H at 4 bohr from a hard wall, m = 1: a lower bound from the local energy, built term by term

An electron moves at distance r from a nucleus of charge 1 fixed at the origin. A hard wall confines it to z ≥ −4. E is the lowest level with angular momentum 1 about the z axis. In atomic units
  H = −∇²/2 + V, with V = −1/r.
A large variational calculation gives E ≈ −0.112404 (computed), and the continuum for this symmetry starts at 0. The task is to prove a lower bound without a basis set.

The configurations are |z| ≤ r with z ≥ −4. The lowest state is unique and has no nodes beyond those that its symmetry forces, so it is χ times a function of r and z, where χ = x + iy. As ∇²χ = 0, ∇²(χf) = χΔf, where Δf = ∇²f + 2∇χ·∇f/χ. Then
  |∇r|² = 1, |∇z|² = 1, ∇r·∇z = z/r, Δr = 4/r, Δz = 0.

The local energy of φ = χ exp(−S) is
  W = Hφ/φ = V + ΔS/2 − |∇S|²/2.
For any state ψ of this form, integration by parts gives ⟨ψ|H − W|ψ⟩ = ∫|∇ψ − ψ∇φ/φ|²/2 ≥ 0, so E ≥ inf W (Barta's inequality). Here S must be finite inside the region. It may have cusps, but no kink across a surface, which would add a delta function to W. W is concave in the coefficients of S, so optimizing them is a convex problem with one constraint for each configuration, and only a few constraints are active. Adding a multiple of f to S changes W at the rate Δf/2 − ∇S·∇f. It can raise the best bound by at most its coefficient times the sum of these rates, weighted by the active constraints' Lagrange multipliers. Limits are for ε → 0⁺. Where W diverges, the constraint is that its leading coefficient is not negative, and the rates are those of that coefficient. The rates use the printed coefficients. Multipliers and optimized values are only computed. The multipliers add up to 1, apart from those where W diverges, and negligible ones are left out. “Proved” means that W ≥ the bound, with its denominators cleared, was verified rigorously for all configurations by Bernstein subdivision. Proved bounds are rounded down, and the gaps and their percentages come from the bounds and E as printed.

Start with S = αr + βz + γ ln(4 + z), for which
  W = (2α − 1)/r − α²/2 − γ/(2(4 + z)²) − (β + γ/(4 + z))²/2 − αz(β + γ/(4 + z))/r.
With γ = 0, β = 0 and α = 0.5, E ≥ −0.125 is proved, which leaves a gap of 0.013 to the computed E.
W is then constant, so every configuration is active.

Each new term comes from a scan of simple ones, with constants sized from the variational wave function. Every candidate in turn is added, with all the coefficients roughly optimized, and one is picked by how much of the gap it closes, with a penalty for a long Δf. The other candidates shown are sampled afterwards, favouring those that gain, but leaving out any that beat it or nearly tie. Pairs of the candidates shown are tried too, though some may be skipped. A pair is kept only if it looks clearly better than those tried that include the term picked and have no tiny coefficient. The search also tries dropping a term that it added earlier, or changing any constant in it. These tries are reported only when they are adopted.

Round 1. About 45 candidates are tried for a term δf, including these:
  f = z/(20 + r)², Δf = 6z/(20 + r)⁴ − 12z/(r(20 + r)³).
  f = r² − z², Δf = 8. It makes ε²W → −2δ² at r = 1/ε, z = 0, so δ = 0.
  f = 1/(20 + r + z), Δf = −80/(r(20 + r + z)³).
  f = z²/(2 + r), Δf = 2/(2 + r) − 8z²/(r(2 + r)²) + 2z²/(2 + r)³.
With all the coefficients optimized again:
  f | best δ | bound
  z/(20 + r)² | no gain (meaning under about 1% of what is left to gain)
  1/(20 + r + z) | −27 | −0.1232
  z²/(2 + r) | no gain
Keep 1/(20 + r + z), so that S = αr + βz + γ ln(4 + z) + δ/(20 + r + z).
With δ = −30, γ = −0.23, β = −0.022 and α = 0.46, E ≥ −0.1236 is proved, which leaves a gap of 0.011.
At the optimum, the active constraints are:
  (1) r = 5, z = −0.2 (at 92° to +z): multiplier 0.55
  (2) r = 3.1, z = 3.1 (along +z): multiplier 0.28
  (3) r = 2.6, z = −2.6 (along −z): multiplier 0.17
Constraint (2) lies on r = z, where
  W = (2α − 1)/z − 2δ/(z(20 + 2z)²) + 4δ/(20 + 2z)³ − γ/(2(4 + z)²) − (α + β − 2δ/(20 + 2z)² + γ/(4 + z))²/2.

Round 2. About 45 candidates are tried for a term ηf, including these:
  f = 1/(6 + z), Δf = 2/(6 + z)³.
  f = z/(20 + r), Δf = 2z/(20 + r)³ − 6z/(r(20 + r)²).
  f = rz, Δf = 6z/r. It makes ε²W → −η²/2 at r = 1/ε, z = 0, so η = 0.
  f = z/(5 + r), Δf = 2z/(5 + r)³ − 6z/(r(5 + r)²).
  f = z²/(2 + r)², Δf = 2/(2 + r)² − 16z²/(r(2 + r)³) + 6z²/(2 + r)⁴.
  f = ln(20 + z²), Δf = 2/(20 + z²) − 4z²/(20 + z²)².
With all the coefficients optimized again:
  f | rates at (1), (2), (3) | weighted sum | best η | bound
  1/(6 + z) | 0.0035, 0.0073, −0.030 | −0.0011 | −4.7 | −0.1210
  z/(20 + r) | 0.00218, −0.0238, 0.0310 | −0.00020 | no gain
  z/(5 + r) | 0.00539, −0.0775, 0.102 | −0.0014 | no gain
  z²/(2 + r)² | 0.020, −0.15, −0.19 | −0.063 | −0.14 | −0.1209
  ln(20 + z²) | 0.049, −0.091, −0.11 | −0.017 | −0.031 | −0.1230
Keep z²/(2 + r)², so that S = αr + βz + γ ln(4 + z) + δ/(20 + r + z) + ηz²/(2 + r)².
With η = −0.14, δ = −23, γ = −0.4, β = 0.02 and α = 0.47, E ≥ −0.1213 is proved, which leaves a gap of 0.0089.
At the optimum, the active constraints are:
  (1) r = 3.76, z = 0.76 (at 78° to +z): multiplier 0.85
  (2) r = 2.8, z = −2.8 (along −z): multiplier 0.11
  (3) r = 1/ε, z = 1/ε (far away, along +z): W → −α²/2 − αβ − β²/2, multiplier 0.04
Constraint (2) lies on r = −z, where
  W = −(400α − δ − 200)/(200z) + η/(2 − z)² + 8ηz/(2 − z)³ + 3ηz²/(2 − z)⁴ − γ/(2(4 + z)²) − (α − β − 2ηz/(2 − z)² − 2ηz²/(2 − z)³ − γ/(4 + z))²/2.

Round 3. About 45 candidates are tried for a term ζf, including these:
  f = z², Δf = 2. It makes ε²W → −2ζ² at r = 1/ε, z = 1/ε, so ζ = 0.
  f = rz. It makes ε²W → −ζ²/2 at r = 1/ε, z = 0, so ζ = 0.
  f = 1/(10 + r − z), Δf = −40/(r(10 + r − z)³).
  f = z³/r², Δf = 6z/r² − 14z³/r⁴.
  f = z²/(30 + r²), Δf = 2/(30 + r²) − 18z²/(30 + r²)² + 8r²z²/(30 + r²)³.
One more from the sample is left out, because its weighted sum of rates is unreliable.
With all the coefficients optimized again:
  f | rates at (1), (2), (3) | weighted sum | best ζ | bound
  1/(10 + r − z) | 0.00013, 0.0044, 0 | 0.00059 | 4.8 | −0.1188
  z³/r² | 0.15, 2.2, −0.49 | 0.35 | 0.0052 | −0.1199
  z²/(30 + r²) | 0.019, −0.11, 0 | 0.0041 | 0.13 | −0.1205
Keep 1/(10 + r − z), so that S = αr + βz + γ ln(4 + z) + δ/(20 + r + z) + ηz²/(2 + r)² + ζ/(10 + r − z).
With ζ = 5, η = −0.2, δ = −30, γ = −0.46, β = −0.009 and α = 0.487, E ≥ −0.119 is proved, which leaves a gap of 0.0066.
At the optimum, the active constraints are:
  (1) r = 2.8, z = 0.7 (at 76° to +z): multiplier 0.5
  (2) r = 6.6, z = −0.3 (at 93° to +z): multiplier 0.31
  (3) r = 9, z = 9 (along +z): multiplier 0.11
  (4) r = 2.9, z = −2.9 (along −z): multiplier 0.08

Round 4. About 40 candidates are tried for a term κf, including these:
  f = 1/(2 + r + z), Δf = −8/(r(2 + r + z)³).
  f = 1/(6 + z).
  f = r²/(5 + r), Δf = 10/(5 + r) − 8r/(5 + r)² + 2r²/(5 + r)³.
  f = r² − z². It makes ε²W → −2κ² at r = 1/ε, z = 0, so κ = 0.
With all the coefficients optimized again:
  f | rates at (1), (2), (3), (4) | weighted sum | best κ | bound
  1/(2 + r + z) | 0.011, 0.0051, 0.0023, −0.17 | −0.0063 | −0.057 | −0.1185
  1/(6 + z) | 0.0055, 0.0025, 0.0024, −0.055 | −0.00061 | −3.2 | −0.1175
  r²/(5 + r) | 0.18, −0.16, −0.21, −0.048 | 0.013 | 0.020 | −0.1186
Keep 1/(6 + z), so that S = αr + βz + γ ln(4 + z) + δ/(20 + r + z) + ηz²/(2 + r)² + ζ/(10 + r − z) + κ/(6 + z).
With κ = −3.3, ζ = 4, η = −0.15, δ = −37, γ = −1, β = 0.0176 and α = 0.466, E ≥ −0.1178 is proved, which leaves a gap of 0.0054.

So far, S = 0.466r + 0.0176z − ln(4 + z) − 37/(20 + r + z) − 0.15z²/(2 + r)² + 4/(10 + r − z) − 3.3/(6 + z)
gives E ≥ −0.1178. The gap is 43% of the first one, and 4.8% of the binding energy. Optimized, all the terms give −0.1175, and leaving out one that was added earlier would give:
  without 1/(20 + r + z): −0.1250
  without z²/(2 + r)²: −0.1209
  without 1/(10 + r − z): −0.1195

The search went further. Those steps are left out, as each gained little or was not proved, but they did lead to a better bound. The best one proved is E ≥ −0.1172, which leaves a gap of 0.0048, and comes from
  S = 0.425r + 0.019z − ln(4 + z) − 43/(20 + r + z) − 0.15z²/(2 + r)² + 3/(10 + r − z) − 3.1/(6 + z) + 0.04r²/(5 + r).